He⁺ in an anisotropic trap, odd in z: a moment bootstrap for the energy, and which identities to add

An electron moves at distance r from a charge 2 fixed at the origin, and at distance ρ from the z axis. A harmonic trap centred on the origin has frequency 0.25 along z and 0.08 across. E is the lowest level with angular momentum 0 about the z axis that is odd in z. In atomic units
  H = −∇²/2 + V, with V = −2/r + 2ρ²/625 + z²/32.
A large variational calculation gives E ≈ −0.384343 (computed). The task is to prove a lower bound without a basis set.

The configurations are 0 ≤ ρ ≤ r, and V = −2/r + r²/32 − 561ρ²/20000. The lowest state is unique and has no nodes beyond those that its symmetry forces, so it is χ times a function of r and ρ, where χ = z. As ∇²χ = 0, ∇²(χf) = χΔf, where Δf = ∇²f + 2∇χ·∇f/χ. Then
  |∇r|² = 1, |∇ρ|² = 1, ∇r·∇ρ = ρ/r, Δr = 4/r, Δρ = 1/ρ.

Let ψ be the lowest state, ⟨X⟩ the mean of X with weight |ψ|², and g = ∇ ln(ψ/χ). For any function f, ⟨f(H − E)⟩ = 0, which after integrating by parts reads
  ⟨f|g|²/2 + f(V − E) − Δf/4⟩ = 0.
For any vector field Y, integrating by parts gives
  ⟨Y·g + div Y/2⟩ = 0,
where div includes the weight |χ|², so that div(h∇v) = ∇h·∇v + hΔv. Here Y and ∇f must stay bounded near the charges, have no jumps, and grow at most like a power, so that no boundary term is left. The bootstrap keeps a few of these identities, forgets that they come from a wave function, and allows any probability distribution of the configuration and of g that satisfies them. The bound is the lowest energy of any allowed distribution. An identity that this distribution already satisfies can't improve it alone. One that it violates may not either, if other distributions tie with it. To prove a bound, add the identities with multipliers, so that f and Y become sums, and κ multiplies the virial theorem, ⟨|g|²/2 − V′/2⟩ = 0, where V′ is the derivative of V with respect to a dilation, which multiplies each term by its degree in length. Completing the square in g gives
  ⟨f(V − E) − κV′/2 − Δf/4 + div Y/2 − |Y|²/(2(f + κ))⟩ ≤ 0, provided that f ≥ 0 and f + κ ≥ 0.
So if the function in these brackets is nowhere negative with E₀ in place of E, then (E − E₀)⟨f⟩ ≥ 0, and E ≥ E₀. “Proved” means that this was verified rigorously for all configurations by Bernstein subdivision. Proved bounds are rounded down, and the gaps and their percentages come from the bounds and E as printed. Limits are for ε → 0⁺, and a vanishing probability can still add to a mean that is large there. The distributions are rounded, so they meet even the kept identities only to within about 3% of their terms.

Each round scans a list of 17 simple identities for single additions, taking each f with its matching Y. It also looks for groups, by adding all the identities up to some degree and, if they gain, dropping the least useful in turn. It sets aside additions that gain too little, are numerically doubtful, or would bring more than 6 new identities or 17 in all. Of the rest it keeps the one with the largest estimate of ln(old gap/new gap)/(n + 1), even if another has a better bound. Here n is the number of identities added, and the gap is to the computed E. Any other additions shown are picked afterwards, and only if their bounds are worse and don't nearly tie. The tests on the distributions also come afterwards, and play no part in the choice.

Start with (1) and (2):
  (1) f = 1: ⟨|g|²⟩/2 − 2⟨1/r⟩ + ⟨r²⟩/32 − 561⟨ρ²⟩/20000 − E = 0.
  (2) Y = ∇r: ⟨∇r·g⟩ + 2⟨1/r⟩ = 0.
With f = 1 and Y = 1.02∇r, E ≥ −0.488 is proved, which leaves a gap of 0.10 to the computed E.
The allowed distribution with the lowest energy is about this one (computed), which no wave function has:
  probability 1 at r = 1.95, ρ = 1.95 (perpendicular to the axis), with g = −1.02∇r

Round 1. Some of the candidate identities, tested on this distribution with E = −0.488:
  (3) The virial theorem, from ⟨[H, G]⟩ = 0 for the generator G of dilations: ⟨|g|²⟩/2 − ⟨1/r⟩ − ⟨r²⟩/32 + 561⟨ρ²⟩/20000 = 0.
    Here the left side is 0.520 − 0.513 − 0.119 + 0.107 ≈ −0.005.
  (4) Y = ρ∇ρ: ⟨ρ∇ρ·g⟩ + 1 = 0.
    Here the left side is −1.99 + 1.00 ≈ −0.99.
  (5) Y = r∇r: ⟨r∇r·g⟩ + 5/2 = 0.
    Here the left side is −1.99 + 2.50 ≈ 0.51.
Adding identities to those kept so far would give (computed):
  (3): no gain (meaning under about 1% of what is left to gain)
  (4) and (5): E ≥ −0.411
  (5): E ≥ −0.481
  (4): E ≥ −0.442
Keep (4) and (5). With f = 1 and Y = (1 + 0.09r)∇r − 0.0612ρ∇ρ, E ≥ −0.411 is proved, which leaves a gap of 0.027.
The allowed distribution with the lowest energy is about this one (computed), which no wave function has:
  probability 0.82 at r = 1.6, ρ = 0 (along the axis), with g = −1.14∇r
  probability 0.18 at r = 5, ρ = 5 (perpendicular to the axis), with g = −1.45∇r + 0.31∇ρ
  probability 0.018ε at r = ε, ρ = 0 (at the origin, along the axis), with g = −∇r

Round 2. Some of the candidate identities, tested on this distribution with E = −0.411:
  (3) as above.
    Here the left side is 0.650 − 0.567 − 0.206 + 0.126 ≈ 0.003.
  (6) f = r: ⟨r|g|²⟩/2 − ⟨1/r⟩ − 2 + ⟨r³⟩/32 − 561⟨rρ²⟩/20000 − E⟨r⟩ = 0.
    Here the left side is 1.44 − 0.57 − 2.00 + 0.81 − 0.63 + 0.91 ≈ −0.04.
  (7) Y = rρ∇ρ: ⟨rρ∇ρ·g⟩ + ⟨r⟩ + ⟨ρ²/r⟩/2 = 0.
    Here the left side is −5.13 + 2.21 + 0.45 ≈ −2.47.
  (8) f = r²: ⟨r²|g|²⟩/2 − 5/2 − 2⟨r⟩ + ⟨r⁴⟩/32 − 561⟨r²ρ²⟩/20000 − E⟨r²⟩ = 0.
    Here the left side is 4.29 − 2.50 − 4.42 + 3.68 − 3.16 + 2.71 ≈ 0.60.
  (9) Y = r²∇r: ⟨r²∇r·g⟩ + 3⟨r⟩ = 0.
    Here the left side is −7.52 + 6.64 ≈ −0.88.
Adding identities to those kept so far would give (computed):
  (3): no gain
  (6): no gain
  (8) and (9): E ≥ −0.4100
  (3), (6), (7), (8) and (9): E ≥ −0.3845
Keep (3), (6), (7), (8) and (9). Leaving one of them out would give, for example (computed):
  (3), (6), (7) and (8) alone: E ≥ −0.3990
  (6), (7), (8) and (9) alone: E ≥ −0.3851
With f = 1 + 0.088r + 0.002r², Y = (1.07988 + 0.1395r + 0.0332r²)∇r + (−0.012435ρ − 0.02734rρ)∇ρ and κ = 0.07, E ≥ −0.384495 is proved, which leaves a gap of 0.00015.
The allowed distribution with the lowest energy is about this one (computed), which no wave function has:
  probability 0.27 at r = 1.52, ρ = 0 (along the axis), with g = −1.13∇r
  probability 0.26 at r = 2.9, ρ = 2.9 (perpendicular to the axis), with g = −1.31∇r + 0.2∇ρ
  probability 0.2 at r = 2.1, ρ = 0 (along the axis), with g = −1.2∇r
  probability 0.17 at r = 0.9, ρ = 0.9 (perpendicular to the axis), with g = −1.07∇r + 0.029∇ρ
  probability 0.1 at r = 3.7, ρ = 0 (along the axis), with g = −1.44∇r

Round 3. Some of the candidate identities, tested on this distribution with E = −0.384495:
  (10) Y = r²ρ∇ρ: ⟨r²ρ∇ρ·g⟩ + ⟨r²⟩ + ⟨ρ²⟩ = 0.
    Here the left side is −7.17 + 5.20 + 2.32 ≈ 0.35.
  (11) Y = ρ²∇r: ⟨ρ²∇r·g⟩ + 3⟨ρ²/r⟩ = 0.
    Here the left side is −2.57 + 2.72 ≈ 0.15.
  (12) Y = rρ²∇r: ⟨rρ²∇r·g⟩ + 7⟨ρ²⟩/2 = 0.
    Here the left side is −7.17 + 8.14 ≈ 0.97.
  (13) Y = ρ³∇ρ: ⟨ρ³∇ρ·g⟩ + 2⟨ρ²⟩ = 0.
    Here the left side is −7.17 + 4.65 ≈ −2.52.
Adding identities to those kept so far would give (computed):
  (10): E ≥ −0.384419
  (11): no gain
  (12): E ≥ −0.384449
  (13): no gain
Keep (10). With f = 1 + 0.06709r + 0.0032r², Y = (1.06255 + 0.1216r + 0.03205r²)∇r + (−0.012593ρ − 0.02672rρ + 0.00022r²ρ)∇ρ and κ = 0.058, E ≥ −0.384422 is proved, which leaves a gap of 0.000079.
The allowed distribution with the lowest energy is about this one (computed), which no wave function has:
  probability 0.44 at r = 1.76, ρ = 0.09 (at 3° to the axis), with g = −1.16∇r + 0.0045∇ρ
  probability 0.27 at r = 1.26, ρ = 1.26 (perpendicular to the axis), with g = −1.1∇r + 0.05∇ρ
  probability 0.17 at r = 3.3, ρ = 3.3 (perpendicular to the axis), with g = −1.38∇r + 0.25∇ρ
  probability 0.12 at r = 3.6, ρ = 0 (along the axis), with g = −1.43∇r
  probability 0.029ε at r = ε, ρ = 0 (at the origin, along the axis), with g = −∇r

Round 4. Some of the candidate identities, tested on this distribution with E = −0.384422:
  (14) f = rρ²: ⟨rρ²|g|²⟩/2 − ⟨r⟩ − 2⟨ρ²/r⟩ − 2⟨ρ²⟩ + ⟨r³ρ²⟩/32 − 561⟨rρ⁴⟩/20000 − E⟨rρ²⟩ = 0.
    Here the left side is 4.20 − 2.11 − 1.81 − 4.57 + 2.11 − 1.89 + 2.56 ≈ −1.51.
  (12) as above.
    Here the left side is −7.48 + 7.99 ≈ 0.51.
  (15) f = ρ²: ⟨ρ²|g|²⟩/2 − 1 − 2⟨ρ²/r⟩ + ⟨r²ρ²⟩/32 − 561⟨ρ⁴⟩/20000 − E⟨ρ²⟩ = 0.
    Here the left side is 1.42 − 1.00 − 1.81 + 0.65 − 0.58 + 0.88 ≈ −0.44.
  (11) as above.
    Here the left side is −2.55 + 2.71 ≈ 0.16.
  (13) as above.
    Here the left side is −7.47 + 4.57 ≈ −2.90.
Adding identities to those kept so far would give (computed):
  (12) and (14): no gain
  (11), (13) and (15): E ≥ −0.384375
  (13): no gain
  (12): no gain
Keep (11), (13) and (15). Leaving one of them out would give, for example (computed):
  (13) and (15) alone: E ≥ −0.384418
  (11) and (15) alone: E ≥ −0.384413
With f = 1 + 0.06465r + 0.00361r² − 0.00161ρ², Y = (1.059836 + 0.124246r + 0.032r² − 0.0064ρ²)∇r + (−0.026018ρ − 0.02099rρ + 0.00033r²ρ − 0.00017ρ³)∇ρ and κ = 0.055, E ≥ −0.384377 is proved, which leaves a gap of 0.000034.

Round 5. Some of the candidate identities:
  (16) Y = r³∇r: ⟨r³∇r·g⟩ + 7⟨r²⟩/2 = 0.
Adding identities to those kept so far would give (computed):
  (16): E ≥ −0.384370
  (12): E ≥ −0.384371
Keep (16). With f = 1 + 0.07101r + 0.00417r² − 0.00183ρ², Y = (1.066007 + 0.132236r + 0.03276r² − 0.0077ρ² + 0.0002r³)∇r + (−0.028833ρ − 0.019837rρ + 0.000207r²ρ − 0.00022ρ³)∇ρ and κ = 0.061, E ≥ −0.384371 is proved, which leaves a gap of 0.000028.
One more round was tried, but did not end in a better proved bound.

With 14 identities, the gap is 0.027% of the first one.